Delsarte–Yudin bounds for 19 particles on a circle with the flat-topped repulsion exp(−(r/0.8)⁸)

N = 19 classical particles lie on the unit circle in ℝ², and r is the chord between two. The energy E sums exp(−(r/0.8)⁸) over all 171 pairs, and E₀ is its minimum. Particles may coincide.

Bounds are rounded outwards (lower ones down, upper ones up). Gaps and the slack on the trial come from the printed bounds, and shares of the slack are rounded so that they add up.

Write exp(−(r/0.8)⁸) as f(t), with t = x·y = 1 − r²/2. For a pair at the angle θ put P_k(t) = cos kθ. By the addition theorem, each structure factor S_k = 1 + (2/19) Σ_pairs P_k(t) is a sum of squares. For h = Σ c_k P_k,
E = 180.5 c₀ − 9.5 h(1) + Σ_pairs (f − h) + 9.5 Σ_(k≥1) c_k S_k,
so E₀ ≥ 180.5 c₀ − 9.5 h(1) if h ≤ f and c₁, c₂, … ≥ 0. Numerically f = 0.246 + 0.442 P₁ + 0.309 P₂ + 0.145 P₃ + 0.00530 P₄ − 0.0721 P₅ − 0.0820 P₆ − 0.0469 P₇ + … The negative P₅ term rules out h = f.

Linear programs find h, and interval arithmetic proves h ≤ f. The dual optimum (uncertified) gives a particle w partners at each contact point t, and its first negative S_k shows the least degree worth trying next. Up to degree 1 nothing beats h = 0 noticeably.
degree | t (w) with w ≥ 0.01 | f(t) | lower bound | next S_k ≤ −0.002 (k ≤ 30) | seconds
2 | −1 (6.2), 0.441 (11.8) | <10⁻¹², 9×10⁻⁵ | 0.01 | S₃ = −17 | 0.03
3 | −0.733 (9), 0.575 (8), 1 (1) | <10⁻¹², 0.045, 1 | 13.17 | S₄ = −13 | 0.03
4 | −1 (3.4), −0.448 (6.6), 0.558 (6.1), 1 (1.9) | <10⁻¹², <10⁻¹², 0.026, 1 | 19.53 | S₅ = −4.2 | 0.06
5 | −0.941 (4.4), −0.377 (5.6), 0.545 (6), 1 (2) | <10⁻¹², <10⁻¹², 0.017, 1 | 20.12 | S₈ = −7.3 | 0.05
8 | −1 (2.3), −0.825 (2.7), −0.352 (5.1), 0.544 (5.9), 1 (2) | <10⁻¹², <10⁻¹², <10⁻¹², 0.016, 1 | 20.169 | S₉ = −5.8 | 0.06
11 | −0.984 (3.2), −0.708 (1.7), −0.404 (4.7), 0.161 (0.55), 0.543 (5.8), 1 (2.1) | <10⁻¹², <10⁻¹², <10⁻¹², <10⁻¹², 0.016, 1 | 20.359 | S₁₄ = −2.4 | 0.07
15 | −0.986 (3.1), …, −0.389 (4.3), 0.189 (0.54), 0.543 (5.7), 1 (2.1) | <10⁻¹², …, <10⁻¹², <10⁻¹², 0.016, 1 | 20.371 | S₁₆ = −2.7 | 0.08
30 | −0.986 (3), …, −0.083 (0.25), 0.245 (0.49), 0.547 (5.7), 1 (2) | <10⁻¹², …, <10⁻¹², <10⁻¹², 0.018, 1 | 20.397 | – | 0.2

The best of 300 descents puts the particles on 6 sites, to within r = 0.02: 1 site holding 4 and 5 sites holding 3. Pairs of sites lie at t = −1 (×1), −1.000 (×2), −0.509 (×1), −0.502 (×2), −0.495 (×3), 0.495 (×2), 0.502 (×4). Its S_k start 0.048, 0.050, 0.053, 0.059, 0.077, 19, 0.026. Its verified energy gives 20.397 ≤ E₀ ≤ 21.154. Random positions average 42.12, so the correlation energy (the amount that the upper bound saves) is 20.97. Relative to the correlation energy, the gap is 101% at degree 2, 38% at 3, 7.7% at 4, 4.9% at 5, 4.7% at 8, 3.8% at 11, 3.7% at 15 and 3.6% at 30.

A short certificate is exactly
h = 0.16533 + 0.3078 P₁ + 0.2418 P₂ + 0.1543 P₃ + 0.0736 P₄ + 0.0209 P₅ + 0.0088 P₈ + 0.0134 P₉ + 0.0102 P₁₀ + 0.0038 P₁₁,
with h ≤ f proved on 22 subintervals. It has h(1) = 0.99993 against f(1) = 1, so E₀ ≥ 20.342. Its slack on the trial is 0.812. From unrounded values, the S_k supply 50.6% of that, including S₁ (17.4%), S₂ (14.1%), S₃ (9.5%) and S₄ (5.1%). The table shares out the rest, assigning the trial's pairs to the nearest local minimum of f − h.
t | P₁, P₂, P₃, P₄, P₅, P₈, P₉, P₁₀, P₁₁ | f | h | pairs | share of slack
−0.983 | −0.983, 0.933, −0.85, 0.739, −0.603, 0.093, 0.091, −0.272, 0.444 | <10⁻¹² | −0.00020 | 30 | 1.7%
−0.704 | −0.704, −0.009, 0.716, −1, 0.691, 0.999, −0.679, −0.044, 0.74 | <10⁻¹² | −0.00002 | 0 | 0%
−0.408 | −0.408, −0.667, 0.952, −0.11, −0.863, −0.976, 0.598, 0.488, −0.996 | <10⁻¹² | −0.00011 | 60 | 3.1%
0.16 | 0.16, −0.949, −0.464, 0.8, 0.72, 0.281, 0.992, 0.036, −0.981 | <10⁻¹² | −0.00001 | 0 | 0%
0.543 | 0.543, −0.41, −0.989, −0.663, 0.268, −0.12, −0.899, −0.856, −0.031 | 0.01561 | 0.01555 | 60 | 44.4%
1 | 1, 1, 1, 1, 1, 1, 1, 1, 1 | 1.00000 | 0.99993 | 21 | 0.2%

The same h gives E₀ ≥ 0.082665N² − 0.499965N for every N.
N | lower | trial's sites × occupancy | upper
17 | 15.390 | 5×3 + 1×2 | 16.122
18 | 17.78 | 1×4 + 4×3 + 1×2 | 19.14
19 | 20.342 | 1×4 + 5×3 | 21.154
20 | 23.06 | 2×4 + 4×3 | 24.17
21 | 25.95 | 3×4 + 3×3 | 27.19

Must particles come close? If all pairs have r ≥ r₀, h ≤ f is only needed there, and degree 30 gives E ≥ 20.461 for r₀ = 0.02, E ≥ 20.801 for r₀ = 0.05 and E ≥ 23.00 for r₀ = 0.1. The last exceeds the upper bound, so every ground state has a pair with r < 0.1.